A correlation in the Ising ferromagnet in a field on the NbO net

The infinite NbO net has sites A, B and C in each cell (x,y,z). The bonds are A–B, A–B(−1,−1,0), A–C, A–C(−1,0,−1), B–C(0,1,0), B–C(0,0,−1) and their translates, where a bare letter means cell 0. Each site has a spin + or −, and δᵢⱼ is 1 for equal spins and 0 otherwise, while uᵢ is 1 for + and 0 for −. The Boltzmann weight has a factor (3/2)^δᵢⱼ for each bond and (4/3)^uᵢ for each site. Up to a shift of the energy's zero, that is H = −ΣJσᵢσⱼ − hΣσᵢ with βJ = 0.203 and βh = 0.144. Bound ⟨δᵢⱼ⟩ on sites A and B, averaged over the lattice's symmetries, in any periodic Gibbs state.

Bounds are rounded outwards (lower ones down, upper ones up), and the gaps between them come from the printed numbers.

Averaging over lattice symmetries keeps a state Gibbs. In a Gibbs state any finite set of free sites has Boltzmann probabilities given its boundary (the Dobrushin–Lanford–Ruelle equations), but the boundary's distribution is unknown. So any quantity's average lies between its least and greatest conditional mean, and terms that average to zero by symmetry may be added to it first. The tables give these conditional means, with one boundary state for each distinct row of means, and in each ⟨X⟩ is the wanted average.

Let site 0 = A be free, with the boundary 1 = B, 2 = B(−1,−1,0), 3 = C, 4 = C(−1,0,−1). Take X = (δ₀₁ + δ₀₂ + δ₀₃ + δ₀₄)/4, Y = u₀ and V = (u₁ + u₂ + u₃ + u₄)/4. By symmetry ⟨Y⟩ = ⟨V⟩.
boundary | odds +:− | X | Y | V | X + (7/4)(Y − V) | X + (3/13)(Y − V)
++++ | 27:4 | 27/31 | 27/31 | 1 | 0.645 | 339/403
+++− | 3:1 | 5/8 | 3/4 | 3/4 | 5/8 | 0.625
++−− | 4:3 | 1/2 | 4/7 | 1/2 | 5/8 | 0.516
+−−− | 16:27 | 97/172 | 16/43 | 1/4 | 0.778 | 0.592
−−−− | 64:243 | 243/307 | 64/307 | 0 | 1.156 | 0.840
X + (7/4)(Y − V) is least at +++− and ++−−, so ⟨X⟩ ≥ 5/8. X + (3/13)(Y − V) is greatest at ++++, so ⟨X⟩ ≤ 339/403.

Let sites 0 = B(−1,−1,0) and 1 = A be free, with the boundary 2 = A(−1,−1,0), 3 = C(−1,0,0), 4 = C(−1,−1,−1), 5 = B, 6 = C, 7 = C(−1,0,−1). Take X = δ₀₁, Y = (δ₀₂ + δ₀₃ + δ₀₄ + δ₁₅ + δ₁₆ + δ₁₇)/6, V = (u₀ + u₁)/2 and W = (u₂ + u₃ + u₄ + u₅ + u₆ + u₇)/6. By symmetry ⟨X⟩ = ⟨Y⟩ and ⟨V⟩ = ⟨W⟩.
boundary | odds ++:+−:−+:−− | X | Y | V | W | X − (5/8)(X − Y) + (5/4)(V − W) | X + (5/9)(X − Y) + (2/9)(V − W)
++++++ | 81:12:12:4 | 85/109 | 93/109 | 93/109 | 1 | 0.642 | 0.706
+++++− | 27:9:4:3 | 30/43 | 91/129 | 67/86 | 5/6 | 0.635 | 0.681
++++−− | 108:81:16:27 | 135/232 | 0.6516 | 313/464 | 2/3 | 0.635 | 0.545
+++−−− | 432:729:64:243 | 0.4598 | 0.7265 | 0.5644 | 1/2 | 0.707 | 0.326
++−++− | 12:4:4:3 | 15/23 | 13/23 | 16/23 | 2/3 | 175/276 | 0.7069
++−+−− | 48:36:16:27 | 75/127 | 401/762 | 74/127 | 1/2 | 0.654 | 0.645
++−−−− | 192:324:64:243 | 435/823 | 0.616 | 386/823 | 1/3 | 0.753 | 0.510
+−−+−− | 64:48:48:81 | 145/241 | 370/723 | 112/241 | 1/3 | 0.710 | 0.681
+−−−−− | 256:432:192:729 | 0.6122 | 0.6229 | 0.3530 | 1/6 | 0.852 | 0.648
−−−−−− | 1024:1728:1728:6561 | 0.6870 | 0.7507 | 0.2493 | 0 | 1.038 | 0.7070
X − (5/8)(X − Y) + (5/4)(V − W) is least at ++−++−, so ⟨X⟩ ≥ 175/276. X + (5/9)(X − Y) + (2/9)(V − W) is greatest at −−−−−−, so ⟨X⟩ ≤ 0.7070.

Using every such identity gives a linear program for the boundary states' probabilities. Each row below adds one set of free sites, which replaces any that it contains. Gaps are relative to |⟨δᵢⱼ⟩ − 1/2|, the distance from random states, which is 0.154 at the last row's midpoint.
region added | unknowns | ⟨δᵢⱼ⟩ ≥ | ⟨δᵢⱼ⟩ ≤ | gap | time
each single site | 6 | 0.625 | 0.841 | 140% | <0.01 s
B(−1,−1,0), A | 21 | 0.636 | 0.703 | 44% | 0.01 s
A, B, A(1,1,0) | 72 | 0.640 | 0.690 | 32% | 0.03 s
C(−1,−1,−1), B(−1,−1,0), A | 160 | 0.643 | 0.673 | 19% | 0.09 s
B(−1,−1,0), A, B, A(1,1,0) | 298 | 0.644 | 0.670 | 17% | 0.2 s
C(−1,0,−1), B(−1,0,0), A, B, A(0,1,0) | 1,266 | 0.646 | 0.661 | 9.7% | 7 s
C(−1,0,−1), B(−1,0,0), A, B, A(0,1,0), C(0,1,0) | 592 | 0.646 | 0.661 | 9.7% | 2 s

In row 4, the range is [0.506, 0.768] from one region and its own symmetries alone, [0.610, 0.720] with identities between single sites and [0.643, 0.673] with those between pairs. With the weight (3/2)^(δᵢⱼ) changed to w^(δᵢⱼ), row 4 gives [0.548, 0.551] at w = 8/7, [0.574, 0.583] at w = 5/4, [0.826, 0.853] at w = 2 and [0.651, 0.977] at w = 3.